Stability against breakup of charges (−2, +1, +4, −3) of masses (10, 1.5, 1, 1)

Four point charges move in continuous three-dimensional space, with H = Σ pᵢ²/2mᵢ + Σᵢ<ⱼ qᵢqⱼ/rᵢⱼ and ħ = 1. Particles 1 to 4 have charges −2, +1, +4, −3 and masses 10, 1.5, 1, 1. E is the bottom of the spectrum, at zero total momentum. Labels such as 12 name groups of particles. Is there a bound state, and by how much?

All bounds are rounded outwards (lower ones down, upper ones up). Percentages come from the printed numbers and, except the first trial function's, are rounded down.

By the HVZ theorem the continuum starts at the lowest breakup into two fragments. A trial energy proves binding only against lower bounds on those. A fragment with no attraction counts as 0, and a pair with attraction −g/r and ν = 1/mᵢ + 1/mⱼ has −g²/(2ν). Triples are bounded below by a verified local energy (Barta) or by their pairs. Upper bounds come from Gaussians or from their own breakups. Rounded outwards:
12: g = 2, ν = 23/30, energy [−2.609, −2.608]
13: g = 8, ν = 1.1, energy [−29.091, −29.090]
24: g = 3, ν = 5/3, energy −2.7
34: g = 12, ν = 2, energy −36
123: [−29.135, −29.090], not shown to be below its pair 13
124: [−2.713, −2.700], not shown to be below its pair 24
134: [−45.584, −45.479], at least 26% below its pair 34
234: [−36.056, −36.000], not shown to be below its pair 34

The breakups are:
fragments | their charges | energy
134 + 2 | −1, +1 | [−45.584, −45.479]
12 + 34 | −1, +1 | [−38.609, −38.608]
234 + 1 | +2, −2 | [−36.056, −36.000]
13 + 24 | +2, −2 | [−31.791, −31.790]
123 + 4 | +3, −3 | [−29.135, −29.090]
124 + 3 | −4, +4 | [−2.713, −2.700]
14 + 23 | −5, +5 | 0
The lowest is 134 + 2. If the lowest breakup has oppositely charged fragments, their 1/r tail binds them. Here every breakup is of that type. So the system is bound whatever a trial function gives.

A first trial function is exp(−Σ aᵢⱼrᵢⱼ²), with a₁₂ = 0.41, a₁₃ = 11, a₂₄ = 0.23, a₃₄ = 5.2 and the rest zero. Its kinetic energy is (3/2)Σaν ≈ (3/2)(0.41 × 23/30 + 11 × 1.1 + 0.23 × 5/3 + 5.2 × 2) ≈ 34.8. Each ⟨1/r⟩ is √(8/(πΩ)), where Ω is the pair's resistance in a network of conductances aᵢⱼ: Ω₁₂ = 1.598, Ω₁₃ = 0.08974, Ω₁₄ = 0.2719, Ω₂₃ = 1.625, Ω₂₄ = 1.674, Ω₃₄ = 0.1871. The potential energy is −2 × 1.262 − 8 × 5.327 + 6 × 3.060 + 4 × 1.252 − 3 × 1.233 − 12 × 3.689 ≈ −69.7. The total, about −34.9, is 23% short of −45.584.

Sums of such Gaussians, with every aᵢⱼ locally optimized as a random search adds terms, under a growing cap on their widths, give in ball arithmetic the upper bounds U. Margins are relative, and rounded down.
Gaussians | U | margin below −45.584 | below −45.479 (no proof) | seconds
1 | −36.4 | −20.2% | −20.0% | 0.03
3 | −43.6 | −4.36% | −4.14% | 0.1
8 | −45.7 | 0.254% | 0.485% | 0.4
20 | −46.056 | 1.03% | 1.26% | 0.9
60 | −46.166 | 1.27% | 1.51% | 2.4
200 | −46.179 | 1.30% | 1.53% | 11

U first passes −45.584 with eight Gaussians. The system is bound, by at least 0.595. A separate splitting of H into triples gives E ≥ −47.16, so the binding energy is at most 1.69.

In the last trial state (⟨1/r⟩ is rounded so as to raise the energy, and ⟨r⟩ is uncertified):
pairs | qᵢqⱼ | ⟨1/r⟩ | ⟨r⟩ | ⟨r⟩ of the pair alone
12 | −2 | 1.3528 | 1.10 | 0.575
13 | −8 | 6.4054 | 0.243 | 0.206
14 | +6 | 3.4681 | 0.371 | –
23 | +4 | 1.2608 | 1.12 | –
24 | −3 | 1.2964 | 1.14 | 0.833
34 | −12 | 5.0308 | 0.306 | 0.250